9 repelling beads joined by 11 springs

Classical beads a to i move in a plane. Each of the springs ab, bc, be, bi, cd, ce, cf, de, dg, dh, ef has the energy r²/2, and each of the 36 pairs of beads adds 1/r³, r being their distance. Springs can cross. Enclose the lowest energy E₀.

Bounds are rounded outwards (lower ones down, upper ones up), the best c down, and energies in other dimensions up. Unless stated otherwise, gaps come from the printed bounds.

For any w > 0, 1/r³ ≥ m(w) − wr²/2 with m = (5/2)(w/3)^(3/5), and equality at w = 3/r⁵. Giving each pair a weight w leaves Σ m(w) plus a quadratic form in the positions, with the matrix Ω = L − L(w), where L is the springs' graph Laplacian and L(w) that of the weights. So Ω ⪰ 0 proves E₀ ≥ Σ m(w).

Equal weights. The degrees are 1, 4, 4, 4, 4, 2, 1, 1, 1, and det(λ − L) = λ(λ − 1)³(λ − 3)(λ − 5)(λ − 6)(λ² − 5λ + 2). Its lowest nonzero root, 0.4384, must cover the eigenvalue 9w of L(w), so w = 0.04871 (rounded down) and E₀ ≥ 7.59.

Paths. There are 11, 13, 8, 4 pairs at graph distances D = 1, 2, 3, 4. Try w = c/D⁵. By Cauchy–Schwarz a pair's r² is at most D times the sum of r² along a shortest path, so it loads each spring there by c/D⁴, shared equally among such paths. The loads, divided by c, are
bc be cd de: 1 + 3/16 + 3/81 + 2/256 = 1.2323
ab bi dg dh: 1 + 3/16 + 2/81 + 2/256 = 1.22
cf ef: 1 + 1/16 + 2/81 = 1.0872
ce: 1
Loads up to 1 keep Ω ⪰ 0, so c ≈ 0.8115. The unrounded c gives m ≈ 1.1408, 0.1426, 0.0423, 0.0178 and E₀ ≥ 14.81. Testing Ω directly allows c = 0.8414, for 15.13.

Free weights. E is convex in the Gram matrix of the beads, so its minimum in 8 dimensions is easy to find, and its unrounded distances give the best w, here rounded down.
pairs | D | r | w | m | r in 2D
ab bi dg dh | 1 | 1.331 | 0.719 | 1.0610 | 1.33–1.34
bc be cd de | 1 | 1.350 | 0.668 | 1.0152 | 1.17–1.79
ce | 1 | 1.174 | 1.34 | 1.5415 | 1.06
cf ef | 1 | 1.297 | 0.818 | 1.1464 | 1.12–1.62
ac ae cg ch ci eg eh ei | 2 | 2.385 | 0.0388 | 0.1841 | 2.01–2.95
ai gh | 2 | 2.028 | 0.0873 | 0.2994 | 1.90–1.98
bd | 2 | 2.197 | 0.0585 | 0.2355 | 2.51
bf df | 2 | 2.005 | 0.0926 | 0.3102 | 1.51–2.41
ad bg bh di | 3 | 3.172 | 0.00934 | 0.0783 | 3.23–3.80
af fg fh fi | 3 | 2.948 | 0.0134 | 0.0973 | 2.05–3.62
ag ah gi hi | 4 | 4.035 | 0.0028 | 0.0380 | 3.52–4.92
Ω has the diagonal 0.088, 1.056, 0.351, 1.056, 0.351, 0.125, 0.088, 0.088, 0.088, and exact elimination finds only the positive pivots 0.09, 0.156, 0.06, 0.177, 0.01, 0.0007, 0.0003, 0.0002. So E₀ ≥ 15.92. Weights of 14 digits (<0.01 s) give 15.93, and with the best of 150 descents in 2D,
15.93 ≤ E₀ ≤ 16.89.

Relative to the upper bound, the gap is 55% with equal weights, 12% with paths, 10% with the best c and 5.7% with free weights. The relaxed optimum spans 5 dimensions (numerically), with Σx² = 16.6, 3.65, 2.06, 2.06, 0.689 along its principal axes. The trial has Σx² = 22.0, 6.43. Of the gap, from unrounded values, 7.1% is the quadratic form Ω, and the tangents lose 92.9%, led by the rows of bc (31.5%), cf (25.1%) and bf (12.1%). The best energies found in 1D (25.24) and in 3D (15.97) obey the same bound.